Closed-walk bounds for the Kitaev model on a 2/5-depleted square lattice, K = (1, 1, 1, 1)

Spins 1/2, with their three Pauli matrices Γ, sit on an infinite square lattice with 2/5 of its sites removed. Its 2D cell has six sites (A1, A2, B1, B2, C, D), and C(1,−1) is C shifted by (1,−1) cells. Each cell's seven bonds form four symmetry classes:
class 1, K₁ = 1: A1–A2 (making dimers)
class 2, K₂ = 1: A1–B1, A2–B2 (making dimers)
class 3, K₃ = 1: B1–C, B2–C(1,−1) (making three-site paths)
class 4, K₄ = 1: A1–D(−1,0), A2–D (making three-site paths)
A site uses a different Γ for each of its bonds in H = Σ K ΓᵢΓⱼ. Bound the ground-state energy per site, e, without assuming a flux sector.

Bounds are rounded outwards (lower ones down, upper ones up). Gaps come from the printed bounds.

Kitaev's mapping turns H into free Majorana fermions with conserved bond signs uᵢⱼ = −uⱼᵢ = ±1. For the best signs, e = −⟨|ε|⟩/2, averaged over the eigenvalues ε of Mᵢⱼ = iKuᵢⱼ. Row sums show |ε| ≤ 3. The moments μₙ = ⟨εⁿ⟩ count closed walks, and odd loops cancel against their reverses. Let w₁ be the mean product of iu around these loops, from −1 (π flux) to 1:
w₁: A1–A2–D–A1(1,0)–B1(1,0)–C(1,0)–B2(0,1)–A2(0,1)–A1(0,1)–D(−1,1)–A2(−1,1)–B2(−1,1)–C–B1, one 14-site loop a cell
With ΣK² = 3 at A1, 2 at B1, 2 at C and 2 at D,
  μ₂ = 7/3
  μ₄ = 9
  μ₆ = 121/3
  μ₈ = 583/3
  μ₁₀ = 2927/3
  μ₁₂ = 5027
  μ₁₄ = 26362 + (14/3)w₁
  μ₁₆ = 140021 + (320/3)w₁
  μ₁₈ = 2252875/3 + 1464w₁

Cauchy–Schwarz gives e ≥ −√μ₂/2 ≥ −0.7638. An even polynomial that touches t = |ε| from above at 1 and 2 uses more:
  44 + 75t² − 12t⁴ + t⁶ − 108t = (t − 1)²(t − 2)²(11 + 6t + t²) ≥ 0.
Averaging gives 108⟨|ε|⟩ ≤ 454/3 for any flux. So e ≥ −227/324 > −0.7007.

For a trial sector, take u = 1 along each bond as listed. Then w₁ = 1, and this sector has μ₄ = 9 and μ₆ = 121/3. Hölder's inequality gives e ≤ −√(μ₂³/μ₄)/2 ≤ −0.5940, and polynomials under |ε| of degree 8, 12, 16, 20 and 60 give −0.6457, −0.6590, −0.6664, −0.6695 and −0.6743. An uncertified band sum is −0.6750.

Any even polynomial above |ε| on [0, 3] bounds e from below once every loop is given its worst flux. A linear program picks one of each degree, and Sturm's theorem checks it. The last two columns describe the uncertified optimum, and like the gap they use the loop relations.
degree | loop types | e ≥ | with loop relations | relative gap to −0.6743 | touches at t | w₁
2 | 0 | −0.7638 | −0.7638 | 13% | 1.5 | –
4 | 0 | −0.7323 | −0.7323 | 8.6% | 1.3, 3.0 | –
6 | 0 | −0.6983 | −0.6983 | 3.6% | 0.9, 2.2 | –
8 | 0 | −0.6941 | −0.6941 | 2.9% | 0.8, 2.1, 3.0 | –
10 | 0 | −0.6852 | −0.6852 | 1.6% | 0.6, 1.6, 2.3 | –
12 | 0 | −0.6838 | −0.6838 | 1.4% | 0.6, 1.6, 2.3, 3.0 | –
14 | 1 | −0.6811 | −0.6811 | 1.0% | 0.5, 1.3, 2.0, 2.3 | 1
16 | 1 | −0.6806 | −0.6806 | 0.93% | 0.5, 1.3, 1.9, 2.3, 3.0 | 1
18 | 1 | −0.6793 | −0.6793 | 0.74% | 0.4, 1.1, 1.6, 2.1, 2.4 | 1
20 | 2 | −0.6791 | −0.6790 | 0.70% | 0.4, 1.1, 1.6, 2.1, 2.4, 3.0 | 1
The 2 loop relations at degree 20 are the linear inequalities that follow when two loops' signs fix that of a third.

The best lower bound is the table's entry for degree 20 with loop relations, from a separate polynomial that isn't printed. So −0.6790 ≤ e ≤ −0.6743. The 0.0047 between the bounds is too wide for this energy argument to fix the sign of w₁.